The minimal polynomial of five Pauli strings on two qubits

Each site has a spin ½ with Pauli matrices X, Y, Z, and a string is a product of these. Without writing a matrix, find the lowest eigenvalue E₀ of
  (a) H = X₁X₂ − Z₁X₂ + Z₁Z₂ + Y₁Z₂ − X₁Y₂
  (b) H = −X₁X₂ + Z₁X₂ + Z₁Z₂ + 2Y₁Z₂ − 2X₁Y₂
  (c) H = −2X₁X₂ + 2Z₁X₂ − Z₁Z₂ − 2Y₁Z₂ + 2X₁Y₂

Bounds are rounded outwards (lower ones down, upper ones up). Percentages come from the rounded numbers as printed, and are rounded up.

(a) In H², only commuting pairs leave cross terms:
  2(X₁X₂)(Z₁Z₂) = −2Y₁Y₂
  2(X₁X₂)(Y₁Z₂) = 2Z₁Y₂
  2(−Z₁X₂)(Y₁Z₂) = 2X₁Y₂
  2(−Z₁X₂)(−X₁Y₂) = −2Y₁Z₂
  2(Z₁Z₂)(−X₁Y₂) = −2Y₁X₂
  2(Y₁Z₂)(−X₁Y₂) = 2Z₁X₂
Multiplying on,
  H² = 5 − 2Y₁Y₂ + 2Z₁Y₂ + 2X₁Y₂ − 2Y₁Z₂ − 2Y₁X₂ + 2Z₁X₂
  H³ = −6 + 9X₁X₂ − 9Z₁X₂ + 9Z₁Z₂ + 11Y₁Z₂ − 11X₁Y₂ + 2X₁Z₂ + 2Y₁X₂ − 2Z₁Y₂
  H⁴ = 49 − 20Y₁Y₂ + 20Z₁Y₂ + 28X₁Y₂ − 28Y₁Z₂ − 20Y₁X₂ + 28Z₁X₂ − 8Z₁Z₂ − 8X₁X₂

Try H⁴ = a + bH + cH² + dH³. Four of the coefficients require
  Y₁Y₂: −2c = −20
  X₁Z₂: 2d = 0
  X₁X₂: b + 9d = −8
  constant: a + 5c − 6d = 49
The only solution is a = −1, b = −8, c = 10, d = 0, and it fits every string. No lower degree works, so the eigenvalues are exactly the roots of x⁴ − 10x² + 8x + 1 = (x − 1)(x³ + x² − 9x − 1). At x = −3.5 − u, x³ + x² − 9x − 1 is −(u³ + 9.5u² + 20.75u + 0.125), which has no zero for u ≥ 0, and at x = −3.49 it has the other sign, about 0.082. The factor x − 1 vanishes at 1. So the lowest root lies between −3.5 and −3.49.

For comparison, take the state (unnormalized, with Z = 1 on ↑):
  4i|↑↑⟩ + (−4 + 6i)|↑↓⟩ + 7|↓↑⟩ + (−4 − 2i)|↓↓⟩ on sites 1 and 2, with ⟨X₁X₂⟩ = −72/137, ⟨X₁Y₂⟩ = 116/137, ⟨Y₁Z₂⟩ = −120/137, ⟨Z₁X₂⟩ = 104/137, ⟨Z₁Z₂⟩ = −65/137
This gives ⟨H⟩ = −72/137 − 104/137 − 65/137 − 120/137 − 116/137 = −477/137 ≤ −3.4817. So −3.5 ≤ E₀ ≤ −3.49, and that state misses at most 0.53% of E₀.

(b) The cross terms are
  2(−X₁X₂)(Z₁Z₂) = 2Y₁Y₂
  2(−X₁X₂)(2Y₁Z₂) = −4Z₁Y₂
  2(Z₁X₂)(2Y₁Z₂) = −4X₁Y₂
  2(Z₁X₂)(−2X₁Y₂) = 4Y₁Z₂
  2(Z₁Z₂)(−2X₁Y₂) = −4Y₁X₂
  2(2Y₁Z₂)(−2X₁Y₂) = 8Z₁X₂
Multiplying on,
  H² = 11 + 2Y₁Y₂ − 4Z₁Y₂ − 4X₁Y₂ + 4Y₁Z₂ − 4Y₁X₂ + 8Z₁X₂
  H³ = 24 − 21X₁X₂ + 27Z₁X₂ + 21Z₁Z₂ + 46Y₁Z₂ − 46X₁Y₂ + 2X₁Z₂ − 4Y₁X₂ − 4Z₁Y₂
  H⁴ = 253 + 44Y₁Y₂ − 88Z₁Y₂ − 152X₁Y₂ + 152Y₁Z₂ − 88Y₁X₂ + 208Z₁X₂ + 32Z₁Z₂ − 32X₁X₂

Try H⁴ = a + bH + cH² + dH³. Four of the coefficients require
  Y₁Y₂: 2c = 44
  X₁Z₂: 2d = 0
  X₁X₂: −b − 21d = −32
  constant: a + 11c + 24d = 253
The only solution is a = 11, b = 32, c = 22, d = 0, which fits every string and gives x⁴ − 22x² − 32x − 11 = (x + 1)(x³ − x² − 21x − 11). At x = −3.79 − u, x³ − x² − 21x − 11 is −(u³ + 12.37u² + 29.6723u + 0.214…), and at x = −3.78 it is about 0.081. The factor x + 1 vanishes at −1. So the lowest root lies between −3.79 and −3.78.

For comparison, take the state:
  3i|↑↑⟩ + (4 + 5i)|↑↓⟩ + 6|↓↑⟩ + (−2 + 2i)|↓↓⟩ on sites 1 and 2, with ⟨X₁X₂⟩ = 30/47, ⟨X₁Y₂⟩ = 36/47, ⟨Y₁Z₂⟩ = −36/47, ⟨Z₁X₂⟩ = 27/47, ⟨Z₁Z₂⟩ = −30/47
This gives ⟨H⟩ = −30/47 + 27/47 − 30/47 + 2·(−36/47) − 2·(36/47) = −177/47 ≤ −3.7659. So −3.79 ≤ E₀ ≤ −3.78, and that state misses at most 0.64% of E₀.

(c) The cross terms are
  2(−2X₁X₂)(−Z₁Z₂) = −4Y₁Y₂
  2(−2X₁X₂)(−2Y₁Z₂) = 8Z₁Y₂
  2(2Z₁X₂)(−2Y₁Z₂) = 8X₁Y₂
  2(2Z₁X₂)(2X₁Y₂) = −8Y₁Z₂
  2(−Z₁Z₂)(2X₁Y₂) = −4Y₁X₂
  2(−2Y₁Z₂)(2X₁Y₂) = 8Z₁X₂
Multiplying on,
  H² = 17 − 4Y₁Y₂ + 8Z₁Y₂ + 8X₁Y₂ − 8Y₁Z₂ − 4Y₁X₂ + 8Z₁X₂
  H³ = 48 − 54X₁X₂ + 66Z₁X₂ − 33Z₁Z₂ − 82Y₁Z₂ + 70X₁Y₂ − 8X₁Z₂ − 8Y₁X₂ + 16Z₁Y₂
  H⁴ = 577 − 136Y₁Y₂ + 272Z₁Y₂ + 400X₁Y₂ − 400Y₁Z₂ − 136Y₁X₂ + 400Z₁X₂ − 64Z₁Z₂ − 128X₁X₂

Try H⁴ = a + bH + cH² + dH³. Four of the coefficients require
  Y₁Y₂: −4c = −136
  X₁Z₂: −8d = 0
  X₁X₂: −2b − 54d = −128
  constant: a + 17c + 48d = 577
The only solution is a = −1, b = 64, c = 34, d = 0, which fits every string and gives x⁴ − 34x² − 64x + 1. At x = −4.41 − u, it is u⁴ + 17.64u³ + 82.6886u² + 107.18…u + 0.233…, and at x = −4.4 it is −0.8304. So the lowest root lies between −4.41 and −4.4.

For comparison, take the state:
  5|↑↑⟩ + 2i|↑↓⟩ + (1 + 2i)|↓↑⟩ + (5 − 2i)|↓↓⟩ on sites 1 and 2, with ⟨X₁X₂⟩ = 58/63, ⟨X₁Y₂⟩ = −16/63, ⟨Y₁Z₂⟩ = 40/63, ⟨Z₁X₂⟩ = −2/63, ⟨Z₁Z₂⟩ = 5/7
This gives ⟨H⟩ = −2·(58/63) + 2·(−2/63) − 5/7 − 2·(40/63) + 2·(−16/63) = −277/63 ≤ −4.3968. So −4.41 ≤ E₀ ≤ −4.4, and that state misses at most 0.30% of E₀.